The order of the levels of a sum of two powers

In the continuum in three dimensions, H = −∇² + V(r) (ħ = 1, mass ½), with V(r) = r − 4/√r. A level's label starts with its number of radial nodes plus one. In what order do the lowest levels come, and how short a proof does each step have?

Bounds are rounded outwards (lower ones down, upper ones up), and each staircase's heights away from the curve that it bounds, sometimes with an extra margin. Gaps between levels come from the printed numbers.

At a fixed energy ε, w = √r times the radial function obeys w″ = Qw in the variable ln r, with Q = (ℓ + ½)² + r²(V − ε). By Sturm's theorem its zeros count the sector's levels below ε, and raising Q can only remove zeros. So a staircase above Q can prove that one level is below ε, and a staircase below Q that the next is above. The table lists consecutive levels from a validated integration, with the running number of states, not counting spin. It then gives the uncertified kinetic energy, the gap to the next level, between the middles of their intervals and relative to the lower one's kinetic energy, a separating ε, and the fewest steps found for the two staircases, with at most 60 each and round radii.

level | E between | states | ⟨T⟩ | gap | ε | steps
1s | −1.543 and −1.542 | 1 | 1.61 | 120% | −0.2 | 5 + 3
1p | 0.393 and 0.394 | 4 | 1.70 | 45% | 0.8 | 9 + 15
2s | 1.159 and 1.160 | 5 | 1.91 | 28% | 1.5 | 20 + 9
1d | 1.694 and 1.695 | 10 | 1.89 | 35% | 2 | 10 + 12
2p | 2.352 and 2.353 | 13 | 2.09 | 19% | 2.6 | 22 + 10
1f | 2.748 and 2.749 | 20 | 2.10 | 12% | 2.82 | 31 + 55
3s | 2.991 and 2.992 | 21 | 2.29 | 15% | 3.2 | 45 + 28
2d | 3.342 and 3.343 | 26 | 2.29 | 14% | 3.57 | 21 + 15
1g | 3.667 and 3.668 | 35 | 2.31 | – | – | –

Two of these pairs of staircases are written out below. On a step of height ±k², let a be k times its length in ln r. Then y = w′/w becomes k(y + k tanh a)/(k + y tanh a) for +k², and k(y − k tan a)/(k + y tan a) for −k². A finite first step starts w at y = k, and the last step adds a zero if it's entered with y < −k. A wall is an infinitely high step, which starts w at zero or ends the count. Each row gives the radius where a step ends, its height (proved in interval arithmetic), a, the new y and the zeros so far. The proof itself uses unrounded a and y.

For 1p < 0.8, Q = 2.25 − 4r^(3/2) − 0.8r² + r³, and a staircase above Q must give at least one zero:
r | height | a | y | zeros
0.6 | 2.26 | – | 1.503 | 0
0.91 | 0.32 | 0.2356 | 1.012 | 0
1.2 | −1.13 | 0.2941 | 0.5356 | 0
1.5 | −2.43 | 0.3478 | −0.02630 | 0
2.35 | −3.52 | 0.8423 | −2.163 | 0
2.8 | −0.81 | 0.1577 | −3.733 | 0
3.4 | 7.23 | 0.5221 | −7.304 | 0
4.6 | 43.2 | 1.987 | 13.87 | 1
∞ | wall | – | – | 1

For 2s > 0.8, Q = 0.25 − 4r^(3/2) − 0.8r² + r³, and a staircase below Q must give at most one zero:
r | height | a | y | zeros
0.077 | 0.16 | – | 0.4000 | 0
0.155 | −0.01 | 0.06996 | 0.3070 | 0
0.225 | −0.21 | 0.1708 | 0.2043 | 0
0.29 | −0.42 | 0.1645 | 0.09195 | 0
0.37 | −0.71 | 0.2053 | −0.08164 | 0
0.45 | −1.03 | 0.1987 | −0.2907 | 0
0.55 | −1.46 | 0.2425 | −0.6268 | 0
0.66 | −1.96 | 0.2553 | −1.123 | 0
0.79 | −2.57 | 0.2882 | −2.018 | 0
0.98 | −3.46 | 0.4009 | −5.195 | 0
2.6 | −6.27 | 2.443 | −1.128 | 1
3 | −4.36 | 0.2988 | −2.125 | 1
3.4 | −0.74 | 0.1077 | −3.025 | 1
4 | 5.22 | 0.3713 | −4.179 | 1
∞ | 19.44 | – | k ≈ 4.409 | 1

For 1d < 2, Q = 6.25 − 4r^(3/2) − 2r² + r³, and a staircase above Q must give at least one zero:
r | height | a | y | zeros
0.91 | 6.26 | – | 2.502 | 0
1.25 | 1.88 | 0.4353 | 1.753 | 0
1.55 | −0.51 | 0.1536 | 1.190 | 0
1.8 | −2.54 | 0.2383 | 0.6797 | 0
2.1 | −4.05 | 0.3102 | 0.03116 | 0
3 | −5.48 | 0.8350 | −2.517 | 0
3.5 | −1.56 | 0.1925 | −4.547 | 0
4.1 | 8.35 | 0.4572 | −10.13 | 0
5.5 | 60.54 | 2.286 | 9.113 | 1
∞ | wall | – | – | 1

For 2p > 2, Q = 2.25 − 4r^(3/2) − 2r² + r³, and a staircase below Q must give at most one zero:
r | height | a | y | zeros
0.41 | 0.9 | – | 0.9487 | 0
0.61 | −0.2 | 0.1777 | 0.6288 | 0
0.77 | −1.2 | 0.2552 | 0.2984 | 0
0.93 | −2.3 | 0.2863 | −0.1400 | 0
1.1 | −3.5 | 0.3141 | −0.7663 | 0
1.3 | −4.9 | 0.3698 | −1.876 | 0
1.55 | −6.6 | 0.4519 | −4.838 | 0
3.3 | −10.5 | 2.449 | −0.9587 | 1
3.7 | −7.6 | 0.3154 | −2.096 | 1
4.2 | −3 | 0.2195 | −3.401 | 1
4.8 | 6.6 | 0.3430 | −4.535 | 1
∞ | 24.6 | – | k ≈ 4.960 | 1